Ising model on the pyrochlore lattice, with J₁, J₂, J₃, W and h

The infinite pyrochlore lattice has sites (0,0,0), (1,1,0), (1,0,1), (0,1,1), repeated with periods (2,2,0), (2,0,2) and (0,2,2), with metric R² = x² + y² + z². Each site has a spin σ = ±1, and H = Σ J σᵢσⱼ + Σ W σᵢσⱼσₖ − Σ h σᵢ, counting each pair once, with couplings labelled by symmetry class. W acts on every image of the triangle (−1,−1,0), (0,0,0), (1,0,1) (6 per site).

class | R² | example | pairs per site
1 | 2 | (0,0,0) to (1,1,0) | 3
2 | 6 | (0,0,0) to (2,−1,1) | 6
3 | 8 | (0,0,0) to (−2,2,0), no site at its midpoint | 3

Bound the ground-state energy per site, E₀, for (J₁, J₂, J₃, W, h) = (8, 1, 1, −1, 41), (10, −3, 1, 1, 3), (20, 12, 12, −1, 158), (3, 2, 1, −1, 11) and (10, 4, 3, −1, 11).

With spatial averages M = ⟨σ⟩, C = ⟨σᵢσⱼ⟩ and T = ⟨σᵢσⱼσₖ⟩, the energy per site is E = 3J₁C₁ + 6J₂C₂ + 3J₃C₃ + 6WT − hM. An inequality that holds in every state of a small cluster can be averaged over all the cluster's symmetry images. That makes it a linear constraint on these moments in any configuration, periodic or not. Below, a, b, c, … are the values on a cluster's sites, in order, and brackets give the classes of their pairs. Each step adds a constraint that the last optimum violates, and minimizes E again. The steps were picked from a wider search, with the final certificate known.

For (8, 1, 1, −1, 41), E = −41M + 24C₁ + 6C₂ + 3C₃ − 6T. Term by term, E ≥ −80 at the moments (M, C₁, C₂, C₃, T) = (1, −1, −1, −1, 1).
On the pair a (0,0,0), b (1,1,0) [in class 1], L₁ = ⟨(1−a)(1−b)⟩ = 1 − 2M + C₁ ≥ 0. It was −2 at the last optimum; now linear programming gives E ≥ −39 at (0, −1, −1, −1, 1).
On the equilateral triangle a (2,2,0), b (1,0,1), c (3,1,2) [all pairs in class 2], ⟨(a+b+c)²⟩ = 3 + 6C₂ ≥ 1, as the sum is odd, so L₂ = 1 + 3C₂ ≥ 0. It was −2; now E ≥ −35 at (0, −1, −1/3, −1, 1).
On (0,0,0), (1,1,0), (1,0,1) [all pairs in class 1], (a+b+c)² ≥ 1 gives L₃ = 1 + 3C₁ ≥ 0. It was −2; now E ≥ −98/3 at (1/3, −1/3, −1/3, −1, 1).
On (0,0,0), (−2,2,0) [in class 3], L₄ = ⟨(1−a)(1−b)⟩ = 1 − 2M + C₃ ≥ 0. It was −2/3; now E ≥ −92/3 at (1/3, −1/3, −1/3, −1/3, 1).
On (−1,−1,0), (0,0,0), (1,0,1) [ab, bc in class 1; ac in 2; abc in T], L₅ = ⟨(1−a)(1−b)(1−c)⟩ = 1 − 3M + 2C₁ + C₂ − T ≥ 0. It was −2; now E ≥ −56/3 at (1/3, −1/3, −1/3, −1/3, −1).
On the regular tetrahedron a (0,0,0), b (1,1,0), c (1,0,1), d (0,1,1) [all pairs in class 1], ⟨(a+b+c+d−1)²⟩ = 5 − 8M + 12C₁ ≥ 1, so L₆ = 1 − 2M + 3C₁ ≥ 0. It was −2/3; now E ≥ −35/2 at (1/2, 0, −1/3, 0, −5/6).
The certificate is E + 35/2 = (27/4)L₁ + 3L₄ + 6L₅ + (7/4)L₆, in which no term is negative. From above, a search of periodic cells suggests σ = −1 only at (0,0,0), (2,3,1), (3,1,2), (1,2,3), with periods (4,0,0), (0,4,0), (0,0,4) (16-site cell). Per cell 24 of 48, 24 of 96 and 24 of 48 pairs are antiparallel, and the moments are (1/2, 0, 1/2, 0, 0), so E₀ = −35/2.
Relative to the ordering energy (a uniformly random configuration’s energy minus this one’s), 35/2, the gap went 357%, 123%, 100%, 87%, 75%, 6.7%, 0, and dropping one constraint reopens it to 26% (L₁), 17% (L₄), 63% (L₅) or 6.7% (L₆). The simpler choice of σ = −1 only where 5x − 3y + z ≡ 2 mod 12 (12-site cell) has moments (1/2, 0, 4/9, 2/9, −1/18), so the certificate's nonzero term is L₄ = 2/9, and it lies 3·(2/9) = 2/3 above the lower bound.

For (10, −3, 1, 1, 3), E = −3M + 30C₁ − 18C₂ + 3C₃ + 6T. With L₁ to L₆, E ≥ −37 at (0, −1/3, 1, −1, −1).
On (0,0,0), (1,1,0), (2,−1,1) [ab in 1; ac, bc in 2], (a+b−c)² ≥ 1 gives L₇ = 1 + C₁ − 2C₂ ≥ 0. It was −4/3; now E ≥ −25 at (0, −1/3, 1/3, −1, −1).
On (2,2,0), (0,1,1), (2,0,2) [ab, bc in 2; ac in 3], (a−b+c)² ≥ 1 gives L₈ = 1 − 2C₂ + C₃ ≥ 0. It was −2/3; now E ≥ −23 at (0, −1/3, 1/3, −1/3, −1).
On (−1,−1,0), (0,0,0), (1,0,1) [ac in class 2; abc in T], ⟨(1−a)(1−b)(1+c) + (1+a)(1−b)(1−c)⟩ = 2 − 2M − 2C₂ + 2T, so L₉ = 1 − M − C₂ + T ≥ 0. It was −1/3; now E ≥ −22 at (−1/3, −1/3, 1/3, −1/3, −1).
On the sites of L₅, L₁₀ = ⟨(1+a)(1+b)(1+c)⟩ = 1 + 3M + 2C₁ + C₂ + T ≥ 0. It was −4/3; now E ≥ −21 at (0, −1/3, 1/3, −1/3, −2/3).
On the tetrahedron a (−1,−1,0), b (0,0,0), c (1,0,1), d (0,1,1), add these lines, whose means follow the arrows:
  c + d → 2M
  2cd + bc + bd → 4C₁
  −(ac + ad) → −2C₂
  abc + abd → 2T
Over 2⁴ states the least sum is −2, so L₁₁ = 1 + M + 2C₁ − C₂ + T ≥ 0. It was −2/3; now E ≥ −17 at (0, −1/3, 1/3, −1/3, 0).
The certificate is E + 17 = (1/2)L₃ + (9/2)L₆ + 3L₇ + 3L₈ + 6L₁₁. Take σ = −1 only where 2x + y ≡ 0, 3 mod 4 (8-site cell). Per cell 16 of 24, 16 of 48 and 16 of 24 pairs are antiparallel, which matches the optimum, so E₀ = −17.
Relative to the ordering energy, 17, the gap went 118%, 47%, 35%, 29%, 24%, 0, and dropping one constraint reopens it to 1.5% (L₃), 18% (L₆), 24% (L₇), 12% (L₈) or 24% (L₁₁). For general couplings the multipliers are (2J₁ + 2J₂ + 2J₃ − 12W − h)/2 on L₃, (6W + h)/2 on L₆, −3J₂ − 3J₃ − 3W on L₇, 3J₃ on L₈ and 6W on L₁₁. Varying J₃ alone, the proof holds for 1/2 ≤ J₃ ≤ 2.

For (20, 12, 12, −1, 158), E = −158M + 60C₁ + 72C₂ + 36C₃ − 6T. With L₁ to L₁₁, E ≥ −98 at (1/2, 0, −1/3, 0, −5/6).
On a (1,1,0), b (2,2,0), c (1,0,1), d (2,0,2), e (0,2,2) [ab, ac, cd in 1; ad, ae, bc, ce in 2; bd, be, de in 3], ⟨(a+b+c+d+e−2)²⟩ = 9 − 20M + 6C₁ + 8C₂ + 6C₃ ≥ 1, so L₁₂ = 4 − 10M + 3C₁ + 4C₂ + 3C₃ ≥ 0. It was −7/3; now E ≥ −70 at (1/2, 0, −1/3, 7/9, −5/6).
On a (1,1,0), b (2,2,0), c (1,0,1), d (0,1,1), e (2,0,2) [ab, ac, ad, cd, ce in 1; ae, bc, bd, de in 2; be in 3], ⟨(a+b+c+d+e−2)²⟩ = 9 − 20M + 10C₁ + 8C₂ + 2C₃ ≥ 1, so L₁₃ = 4 − 10M + 5C₁ + 4C₂ + C₃ ≥ 0. It was −14/9; now E ≥ −196/3 at (13/15, 1, −1/3, 1, 1/15).
The certificate is E + 196/3 = (10/3)L₂ + 6L₅ + 11L₁₂ + 3L₁₃. Take σ = −1 only where z ≡ 0 mod 3 (12-site cell). Per cell 16 of 36, 48 of 72 and 16 of 36 pairs are antiparallel, and the moments are (1/3, 1/9, −1/3, 1/9, −1/9), so E₀ = −196/3.
Relative to the ordering energy, 196/3, the gap went 50%, 7.1%, 0, and dropping one constraint reopens it to 10% (L₂), 11% (L₅), 22% (L₁₂) or 7.1% (L₁₃). The simpler choice of σ = −1 only at (0,0,0), (1,4,1), with periods (2,0,2), (0,2,2), (2,2,−4) (8-site cell) has moments (1/2, 0, 1/6, 1/3, −1/3), so the certificate's nonzero terms are L₂ = 3/2 and L₁₂ = 2/3, and it lies (10/3)·(3/2) + 11·(2/3) = 37/3 above the lower bound.

For (3, 2, 1, −1, 11), E = −11M + 9C₁ + 12C₂ + 3C₃ − 6T. With L₁ to L₁₃, E ≥ −37/3 at (−1/3, −1/3, −1/3, −1, 1).
On (0,0,0), (−2,2,0), (−2,0,2) [all pairs in class 3], (a+b+c)² ≥ 1 gives L₁₄ = 1 + 3C₃ ≥ 0. It was −2; now E ≥ −31/3 at (−1/3, −1/3, −1/3, −1/3, 1).
On the regular hexagon a (1,1,0), b (2,2,0), c (1,0,1), d (3,2,1), e (2,0,2), f (3,1,2), add:
  −(a + b + c + d + e + f) → −6M
  2(ab + ac + bd + ce + df + ef) → 12C₁
  2(ad + ae + bc + bf + cf + de) → 12C₂
  2(af + be + cd) → 6C₃
  −(abc + abd + ace + bdf + cef + def) → −6T
Over 2⁶ states the least sum is −6, so L₁₅ = 1 − M + 2C₁ + 2C₂ + C₃ − T ≥ 0. It was −4/3; now E ≥ −26/3 at (1/3, 2/3, −1/3, −1/3, 1).
On the sites of L₅, L₁₆ = ⟨(1+a)(1−b)(1+c)⟩ = 1 + M − 2C₁ + C₂ − T ≥ 0. It was −4/3; now E ≥ −295/39 at (11/39, 11/39, −1/3, −3/13, 5/13).
On a (1,1,0), b (2,2,0), c (1,0,1), d (0,1,1), e (2,0,2), f (0,2,2), add:
  −(a + b + c + d + e + f) → −6M
  ab + ce + df → 3C₁
  ae + af + bc + bd + cf + de → 6C₂
  3(be + bf + ef) → 9C₃
  −(abc + abd + ace + adf + cde + cdf) → −6T
Over 2⁶ states the least sum is −6, so L₁₇ = 2 − 2M + C₁ + 2C₂ + 3C₃ − 2T ≥ 0. It was −16/39; now E ≥ −37/5 at (1/5, 1/5, −1/3, −1/15, 7/15).
The certificate is E + 37/5 = (7/5)L₂ + (59/20)L₅ + (9/5)L₁₅ + (9/20)L₁₆ + (2/5)L₁₇. Take σ = −1 only where 3x − z ≡ 0, 1, 7, 8 mod 10 (20-site cell). Per cell 24 of 60, 80 of 120 and 32 of 60 pairs are antiparallel, which matches the optimum, so E₀ = −37/5.
Relative to the ordering energy, 37/5, the gap went 67%, 40%, 17%, 2.2%, 0, and dropping one constraint reopens it to 25% (L₂), 48% (L₅), 22% (L₁₅), 5.0% (L₁₆) or 2.2% (L₁₇). As M = 1/5 − (1/5)L₂ − (7/20)L₅ + (3/5)L₁₅ + (3/20)L₁₆ − (1/5)L₁₇, any configuration within ε of E₀ has 1/5 − (1/2)ε ≤ M ≤ 1/5 + (1/3)ε.

For (10, 4, 3, −1, 11), E = −11M + 30C₁ + 24C₂ + 9C₃ − 6T. With L₁ to L₁₇, E ≥ −269/17 at (2/17, −13/51, −1/3, −11/51, −26/51).
On the sites of L₁₂, ⟨(a+b+c+d+e)²⟩ = 5 + 6C₁ + 8C₂ + 6C₃ ≥ 1, so L₁₈ = 2 + 3C₁ + 4C₂ + 3C₃ ≥ 0. It was −38/51; now E ≥ −277/18 at (1/18, −8/27, −1/3, 2/27, −13/54).
On the sites of L₁₃, ⟨(a+b+c+d+e)²⟩ = 5 + 10C₁ + 8C₂ + 2C₃ ≥ 1, so L₁₉ = 2 + 5C₁ + 4C₂ + C₃ ≥ 0. It was −20/27; now E ≥ −68/5 at (1/5, −1/5, −1/5, −1/5, −1/5).
On a (3,0,−1), b (2,1,−1), c (3,−1,0), d (0,0,0), e (1,1,0), f (2,2,0), g (2,−1,1), k (1,0,1), add:
  −2(a + b + c + e + g + k) → −12M
  5(be + ek) + 4(ab + gk) + 3(ac + cg) + 2(bf + de + dk + ef) → 32C₁
  6bk + 3(ae + bc + ck + eg) + 2(af + ag + bd + dg + fk) → 28C₂
  4(ak + bg) + 2ce → 10C₃
  −(abc + abe + cgk + egk) − 2(acg + bek) → −8T
Over 2⁸ states the least sum is −14, so L₂₀ = 7 − 6M + 16C₁ + 14C₂ + 5C₃ − 4T ≥ 0. It was −2/5; now E ≥ −13 at (1/5, −1/5, −1/5, −1/5, −3/10).
The certificate is E + 13 = L₆ + (3/8)L₁₈ + (3/8)L₁₉ + (3/2)L₂₀. Take σ = −1 only at (0,0,0), (2,2,0), (1,5,0), (0,1,1), (3,2,1), (1,4,1), (1,3,2), (0,3,3), with periods (2,0,2), (2,4,−2), (−2,4,2) (16-site cell). Per cell 32 of 48, 48 of 96 and 32 of 48 pairs are antiparallel, and the moments are (0, −1/3, 0, −1/3, 0), so E₀ = −13.
Relative to the ordering energy, 13, the gap went 22%, 18%, 4.6%, 0, and dropping one constraint reopens it to 3.1% (L₆), 0.68% (L₁₈), 1.6% (L₁₉) or 4.6% (L₂₀). The simpler choice of σ = −1 only where x ≡ 0 mod 2 (4-site cell) has moments (0, −1/3, −1/3, 1, 0), so the certificate's nonzero terms are L₁₈ = 8/3 and L₂₀ = 2, and it lies (3/8)·(8/3) + (3/2)·2 = 4 above the lower bound.

The searches whose results were kept took 2 s.